58 particles with the Coulomb repulsion 1/r in a periodic 2D cell

58 identical classical particles lie in a periodic cell of area 58, which is a square. They and their images interact by v(r) = 1/r, in a uniform neutralizing background. Enclose e₀, the least value of the energy per particle e.

Bounds, including those on the frustration, are rounded outwards (lower ones down, upper ones up) after allowing for numerical error, which can move even a round value. Gaps come from the printed bounds.

The edges are 7.616, 7.616, and the wave exp(2πik·x) with indices (n₁ n₂) has k² = q/58, where q = n₁² + n₂². Take Ewald's split v = s + w with s = erfc(√π r)/r, and let a hat denote the Fourier transform. Then e = b + ½ Σ s(r) + ½ Σ m ŵ(k). The first sum is over a particle's partners and images, averaged over particles, and the second over k ≠ 0, with m = |Σ exp(2πik·x)|²/3364. The constant is b = [−ŝ(0) − w(0)]/2 = −2. Both sums are nonnegative, so e₀ ≥ −2.0001.

A Bravais lattice fits if its reciprocal basis has integer indices with determinant ±58. The best found are:
basis | q | first three r (partners) | ½ Σ s | ½ Σ m ŵ | e, at most
(5 −6) (8 2) | 61, 68 | 1.026 (2), 1.083 (2), 1.122 (2) | 0.02043 | 0.02043 | −1.95914
(3 −7) (7 3) | 58, 58 | 1 (4), 1.414 (4), 2 (4) | 0.02493 | 0.02493 | −1.9501
(6 −4) (7 5) | 52, 74 | 0.947 (2), 1.13 (2), 1.189 (2) | 0.0252 | 0.0252 | −1.9496
(7 −2) (1 8) | 53, 65 | 0.956 (2), 1.059 (2), 1.313 (2) | 0.0257 | 0.0257 | −1.9486
None of 304 numerical descents beats the first.

Following Delsarte and Yudin, move a function g(x) = Σ g_k cos(2πk·x)/58 from the first sum to the second. Both stay nonnegative if g lies below s summed over images and g_k ≥ −ŵ(k), and the bound rises by [g₀ − g(0)]/2. Linear programs find g, and Taylor bounds on boxes prove the inequality. Gaps are relative to the 0.0409 between b and the upper bound. Unused waves have g_k = 0, so their ½ Σ m ŵ is dropped, which is listed for the best trial on the same scale. The relaxed (dual) optimum can give an unused wave an impossible m ≤ −0.002, and the first with k² < 5.5 is named.
q up to | waves | lower bound | gap | dropped | violated | seconds
18 | 60 | −1.9974 | 94% | 50% | m(4 2) = −0.44 | 0.2
37 | 120 | −1.9854 | 64% | 50% | m(6 2) = −0.33 | 0.3
64 | 196 | −1.9808 | 53% | 26% | m(9 1) = −0.055 | 0.4
128 | 404 | −1.96083 | 4.1% | under 0.1% | m(9 7) = −0.19 | 0.5
194 | 608 | −1.96033 | 2.9% | under 0.1% | m(14 1) = −0.0067 | 1.4
292 | 924 | −1.96031 | 2.9% | under 0.1% | m(17 2) = −0.030 | 1.8
So −1.96031 ≤ e₀ ≤ −1.95914.

Some waves of the best certificate, with m averaged over those related by symmetry (uncertified; 0 means zero within the solvers' tolerance):
indices | number | q | k | ŵ | ŵ + g_k | m, relaxed | m, trial
(1 0) | 4 | 1 | 0.131 | 5.65 | 5.69 | 0 | 0
(1 1) | 4 | 2 | 0.186 | 3.46 | 3.49 | 0 | 0
(2 0) | 4 | 4 | 0.263 | 1.94 | 1.97 | 0 | 0
(7 0) | 4 | 49 | 0.919 | 0.0231 | 0.00685 | 0 | 0
(5 5) | 4 | 50 | 0.928 | 0.0215 | 0.00572 | 0 | 0
(7 1) | 8 | 50 | 0.928 | 0.0215 | 0.00582 | 0 | 0
(6 4) | 8 | 52 | 0.947 | 0.0186 | 0.0039 | 0 | 0
(7 2) | 8 | 53 | 0.956 | 0.0173 | 0.0033 | 0 | 0
(7 3) | 8 | 58 | 1.000 | 0.0122 | 0.0010 | 0 | 0
(6 5) | 8 | 61 | 1.026 | 0.00990 | 0.00013 | 0 | 0.25
(8 0) | 4 | 64 | 1.050 | 0.00805 | 0 | 0.20 | 0
(7 4) | 8 | 65 | 1.059 | 0.00752 | 0 | 0.24 | 0
(8 1) | 8 | 65 | 1.059 | 0.00752 | 0 | 0.022 | 0
(8 2) | 8 | 68 | 1.083 | 0.00614 | 0 | 0.26 | 0.25
(6 6) | 4 | 72 | 1.114 | 0.00469 | 0 | 0.26 | 0
(8 3) | 8 | 73 | 1.122 | 0.00439 | 6.1×10⁻⁵ | 0 | 0.25
(7 5) | 8 | 74 | 1.130 | 0.00410 | 0 | 0.0061 | 0
(8 4) | 8 | 80 | 1.174 | 0.00276 | 0.00059 | 0 | 0
(9 0) | 4 | 81 | 1.182 | 0.00258 | 0.00061 | 0 | 0
(9 1) | 8 | 82 | 1.189 | 0.00242 | 0.00060 | 0 | 0
Over all waves, and from unrounded values, the trial's ½ Σ (ŵ + g_k) m is 21% of the gap, with 11% from (6 5), and its pairs' s − g is the rest.

The infinite triangular crystal has e = −1.960516. This cell provably frustrates it, by between 0.00020 and 0.0014 per particle.